The spinless Salpeter equation for two quarks of mass 0.25 GeV in the Cornell potential

In the continuum in three dimensions (ħ = c = 1, r in GeV⁻¹), H = 2√(p² + 0.0625) + V(r), with V = −0.4/r + 0.15r. Bound the lowest level E for ℓ = 0, 1 and 3. Gaps are relative to the kinetic energy, without the rest mass.

Bounds are rounded outwards (lower ones down, upper ones up). Gaps and other percentages come from the printed numbers.

Two local substitutes for the root give lower bounds. One is Herbst's inequality, which in the sector ℓ is |p| ≥ C/r with C = 2Γ(ℓ/2 + 1)²/Γ(ℓ/2 + ½)². It's applied after √(p² + 0.0625) ≥ s|p| + 0.25√(1 − s²) for any s in [0, 1]. The other uses that the square root is operator monotone: for any φ(r), 0.0625 + p² ≥ M = 0.0625 + φ′ + (2ℓ + 2)φ/r − φ², so H ≥ V + 2√M if M ≥ 0. From above, the root lies below each tangent (0.0625 + p² + μ²)/(2μ), which gives a Schrödinger operator, and Ritz's method can take it exactly in momentum space. All bounds are proved in interval arithmetic. Brackets show the gap to the best bound on the other side.

For ℓ = 0, where the kinetic energy is about 0.451 (uncertified):
- With C = 2/π and s = 0.79, V + 1.58C/r ≥ 0.6029, with its minimum at r ≈ 2.0, and the mass adds about 0.3066, so E ≥ 0.909 (77%).
- φ = 0.5/r gives M = 0.25/r² + 0.0625 and E ≥ 0.790 (103%), tightest at r ≈ 1.6.
- φ = 0.14/r + 0.177r e^(−0.2r) gives M = 0.1204/r² + 0.0625 + 0.48144e^(−0.2r) − 0.0354r e^(−0.2r) − 0.031329r²e^(−0.4r) and E ≥ 1.197 (13%), tightest at r ≈ 0.79 and 3.9.
- φ = 0.116/r + 0.095r e^(−0.2r) + 0.247r/(2 + r) gives M = 0.102544/r² + 0.0625 + 0.26296e^(−0.2r) − 0.019r e^(−0.2r) + 0.683696/(2 + r) − 0.009025r²e^(−0.4r) − 0.04693r²e^(−0.2r)/(2 + r) − 0.247r/(2 + r)² − 0.061009r²/(2 + r)² and E ≥ 1.210 (10%), tightest at r ≈ 0.67 and 3.6.
- The best φ solves a Klein–Gordon problem: a validated node count shows 0.0625 + p² ≥ max(1.228 − V, 0)²/4, so E ≥ 1.228 (6.2%).
- The nonrelativistic tangent μ = 0.25 adds 0.5 to the level of p²/0.25 + V, at most 0.9322, so E ≤ 1.433 (45%).
- The tangent μ = 0.47 adds about 0.6030 to the level of p²/0.47 + V, at most 0.7037, so E ≤ 1.307 (18%).
- The radial function e^(−0.47r) has ⟨V⟩ = 1708/5875 ≈ 0.2907 and ⟨p²⟩ = 0.2209, so Jensen's inequality would put its kinetic term below 1.0648. Its momentum density, ∝ p²/(p² + 0.2209)⁴, gives about 0.9707, so E ≤ 1.262 (7.5%).
- Polynomials of 4, 6 and 8 terms times e^(−r) give E ≤ 1.25716, 1.25591 and 1.25585 (3.1 s).
So 1.228 ≤ E ≤ 1.25585, a gap of 6.2%. The last Ritz step gained 0.22% of that.

For ℓ = 1, where the kinetic energy is about 0.570 (uncertified):
- With C = π/2 and s = 0.86, V + 1.72C/r ≥ 1.1751, with its minimum at r ≈ 3.9, and the mass adds about 0.2551, so E ≥ 1.430 (46%).
- φ = 1.5/r gives M = 2.25/r² + 0.0625 and E ≥ 1.399 (51%), tightest at r ≈ 3.8.
- φ = 0.4/r + 0.108r e^(−0.1r) gives M = 1.04/r² + 0.0625 + 0.4536e^(−0.1r) − 0.0108r e^(−0.1r) − 0.011664r²e^(−0.2r) and E ≥ 1.626 (11%), tightest at r ≈ 3.5.
- φ = 0.11/r + 0.183r e^(−0.1r) − 0.0369r e^(−0.05r) gives M = 0.3179/r² + 0.0625 − 0.176382e^(−0.05r) + 0.001845r e^(−0.05r) + 0.87474e^(−0.1r) − 0.0183r e^(−0.1r) − 0.00136161r²e^(−0.1r) + 0.0135054r²e^(−0.15r) − 0.033489r²e^(−0.2r) and E ≥ 1.671 (3.5%), tightest at r ≈ 1.9 and 5.3.
- The best φ gives E ≥ 1.677 (2.4%).
- The nonrelativistic tangent μ = 0.25 adds 0.5 to the level of p²/0.25 + V, at most 1.4369, so E ≤ 1.937 (46%).
- The tangent μ = 0.54 adds about 0.6557 to the level of p²/0.54 + V, at most 1.0747, so E ≤ 1.731 (9.5%).
- The radial function r e^(−0.52r) has ⟨V⟩ = 8023/13000 ≈ 0.6172 and ⟨p²⟩ = 0.2704, so Jensen's inequality would put its kinetic term below 1.1540. Its momentum density, ∝ p⁴/(p² + 0.2704)⁶, gives about 1.0839, so E ≤ 1.702 (4.4%).
- Polynomials of 4, 6 and 8 terms times r e^(−0.8r) give E ≤ 1.69084, 1.69083 and 1.69083 (3.0 s).
So 1.677 ≤ E ≤ 1.69083, a gap of 2.4%. The last Ritz step gained under 0.1% of that.

For ℓ = 3, where the kinetic energy is about 0.813 (uncertified):
- With C = 9π/8 and s = 0.92, V + 1.84C/r ≥ 1.9135, with its minimum at r ≈ 6.4, and the mass adds about 0.1960, so E ≥ 2.109 (23%).
- φ = 3/r gives M = 12/r² + 0.0625 and E ≥ 2.089 (26%), tightest at r ≈ 6.3.
- φ = 0.11/r + 11.8r/(100 + r²) gives M = 0.7579/r² + 0.0625 + 103.604/(100 + r²) − 162.84r²/(100 + r²)² and E ≥ 2.278 (2.7%), tightest at r ≈ 2.1 and 7.6.
- φ = 1.7/r + 16.6r/(100 + r²) − 7.65/(10 + r) gives M = 9.01/r² + 0.0625 − 35.19/(r(10 + r)) + 92.96/(100 + r²) − 50.8725/(10 + r)² + 253.98r/((10 + r)(100 + r²)) − 308.76r²/(100 + r²)² and E ≥ 2.285 (1.8%), tightest at r ≈ 4.2 and 8.0.
- The best φ gives E ≥ 2.2937 (0.77%).
- The nonrelativistic tangent μ = 0.25 adds 0.5 to the level of p²/0.25 + V, at most 2.22065, so E ≤ 2.7207 (53%).
- The tangent μ = 0.66 adds about 0.75470 to the level of p²/0.66 + V, at most 1.57822, so E ≤ 2.3330 (4.8%).
- The radial function r³ e^(−0.64r) has ⟨V⟩ ≈ 0.99069 and ⟨p²⟩ = 0.4096, so Jensen's inequality would put its kinetic term below 1.37420. Its momentum density, ∝ p⁸/(p² + 0.4096)¹⁰, gives about 1.31922, so E ≤ 2.3100 (2.0%).
- Polynomials of 4, 6 and 8 terms times r³ e^(−r) give E ≤ 2.299998, 2.299986 and 2.299982 (3.4 s).
So 2.2937 ≤ E ≤ 2.299982, a gap of 0.77%. The last Ritz step gained under 0.1% of that.

The step from ℓ = 0 to ℓ = 1 is therefore between 0.421 and 0.463 GeV.